The π population of C4 in [NH₂CHCHCHOH]⁺ from density matrices under an energy cap

C₃H₆NO⁺ is the planar all-trans zigzag NH₂–CH–CH–CH–OH, numbered 1 to 5 in that order. Its chain bonds lie in the yz plane at ±30° to +y, with the even atoms towards +z, and all its angles are 120°, with the zigzag continued by the H on O5. It has N1–C2 = 1.32, C2–C3 = 1.41, C3–C4 = 1.38, C4–O5 = 1.30, N–H = 1.01, C–H = 1.09 and O–H = 0.97 Å. Ĥ is the Coulomb Hamiltonian of 6 π electrons (32 more are frozen) in 5 orbitals: π₁² π₂² π₃² of Hartree–Fock (RHF) in cc-pVDZ, and the 2 virtual π combinations closest to the STO-3G space. Its rounded integrals define a finite-basis problem, not the continuum one. Energies are in mEh, with totals counted from E(RHF) = −246.193 Eh. The Fock levels are π₁ −788 (69% on O5), π₂ −722 (59% on N1), π₃ −540 (50% on C3), π₄ −46 (40% on C2) and π₅ 155 (39% on C3). Percentages are uncertified weights of orbitals on atoms and, below, of vectors in excitations i → a of the RHF determinant (only the largest are listed).

ψ is the lowest of 50 ¹A′ states (in Cs), and A is the π population of C4, the number of electrons in its atomic orbital. Operators are projected on these states. Atomic orbitals are the valence STO-3G functions, projected on the active orbitals and Löwdin-orthogonalized. Enclose ⟨A⟩ in ψ by semidefinite programs over the 190 elements of the one- and two-electron density matrices, given the electron number N, the spin S and an upper bound U on the energy. Bounds are rounded outwards. Widths are taken from the printed bounds; other table entries, intermediate steps and diagnostics use unrounded values.

The one-electron matrix of A has the rounded eigenvalues 0 (×4), 1. Filling the unrounded ones from either end with 3 pairs gives A₋ = 0 ≤ A ≤ A₊ = 2. Shell by shell, RHF gives 2×0.2227 (π₁) + 2×0.0002 (π₂) + 2×0.1320 (π₃) ≈ 0.710. Every state has ⟨O†O⟩ ≥ 0 for O ~ aa (D), a†a† (Q) and a†a (G), and ⟨O†O + OO†⟩ ≥ 0 for aaa (T1) and a†aa (T2). For O ~ a†a that keep its spin and spatial symmetry, the eigenstate ψ also obeys 10 Brillouin equations ⟨[Ĥ, O]⟩ = 0 (B) and, being the lowest, stability, ⟨[O†, [Ĥ, O]]⟩ ≥ 0 (St). So ⟨A⟩ lies between the extremes of A over all density matrices that pass these tests and have ⟨Ĥ⟩ ≤ U; no gap is needed. With U = −30.50, from full CI, verified dual solutions give these intervals, whose widths are in units of 0.0633, the distance from RHF's 0.7097 to the uncertified true 0.7730:
conditions | largest block | seconds | energy ≥ | ⟨A⟩ | width
D and occupations ≤ 2 | 15 | 0.16 | −1705 | [A₋, A₊] | 32
DQ | 15 | 0.25 | −48 | [0.56, 1.03] | 7.4
DQG | 25 | 0.50 | −33.1 | [0.68, 0.87] | 3.0
DQG + B | 25 | 0.51 | −33.1 | [0.744, 0.813] | 1.1
DQG + T1 + T2 | 125 | 4.2 | −30.509 | [0.767, 0.779] | 0.19
DQG + T1 + T2 + B | 125 | 4.2 | −30.509 | [0.7710, 0.7750] | 0.063

B removes 64% of the DQG width. It cannot raise the energy bound, since the relaxed set is closed under orbital rotations. T1 and T2 take the distance from that bound to U from 2.6 to 0.009, for which a square-root law predicts a width of 0.19×√(0.009/2.6) ≈ 0.011; it is 0.012. Keeping occupations between 0 and 2, DQG + B gives [0.72, 0.84] without D, [0.71, 0.92] without Q and [0.72, 0.89] without G.

On states of this N and S, with the squares O†O sorted by O's spin, the DQG certificates read, with rounded multipliers, A − 0.68 ⪰ 0.0179(U − Ĥ) + squares, whose mean in ψ includes 32% from triplet G, 24% from singlet Q and 24% from singlet D; and 0.87 − A ⪰ 0.0179(U − Ĥ) + squares, whose mean in ψ includes 32% from singlet Q, 24% from singlet D and 22% from triplet G. DQG's extreme one-electron density matrices (uncertified) differ most in:
element | of A | at the minimum | in ψ | at the maximum
π₃–π₄ | 0.224 | −0.014 | 0.051 | 0.108
π₁–π₄ | 0.291 | −0.033 | 0.019 | 0.073
π₁–π₅ | 0.243 | −0.016 | 0.013 | 0.048
π₃–π₅ | 0.187 | −0.013 | 0.018 | 0.049
The minimum has |⟨[Ĥ, O]⟩| = 62 for the rotation of π₁ into π₄, and a violated doublet T2 condition, led by a†(π₂) a(π₃) a(π₃). The maximum has |⟨[Ĥ, O]⟩| = 62 for the rotation of π₁ into π₄, and a violated doublet T2 condition, led by a†(π₄) a(π₅) a(π₂).

Looser caps give these intervals, beside the extremes over genuine states under the same cap:
cap U | all ¹A′ states (uncertified) | DQG | DQG + B | DQG + B + St
none | – | [A₋, A₊] | [0.09, 2.00] | [0.47, 1.62]
0 (RHF) | [0.46, 1.09] | [0.45, 1.11] | [0.66, 0.92] | [0.67, 0.92]
−29.8 (CISD) | [0.724, 0.822] | [0.67, 0.89] | [0.740, 0.818] | [0.740, 0.818]
−30.50 (full CI) | [0.7692, 0.7768] | [0.68, 0.87] | [0.744, 0.813] | [0.744, 0.813]

Under the RHF and CISD caps, DQG + B gives a narrower interval than perfect knowledge of which density matrices belong to states would. With no cap, B and St leave 57% of DQG's interval, and B alone 96%. The RHF value, 0.70968, is first excluded by DQG + B, and DQG + T1 + T2 + B proves that correlation in this space raises ⟨A⟩ by 0.0613 to 0.0654.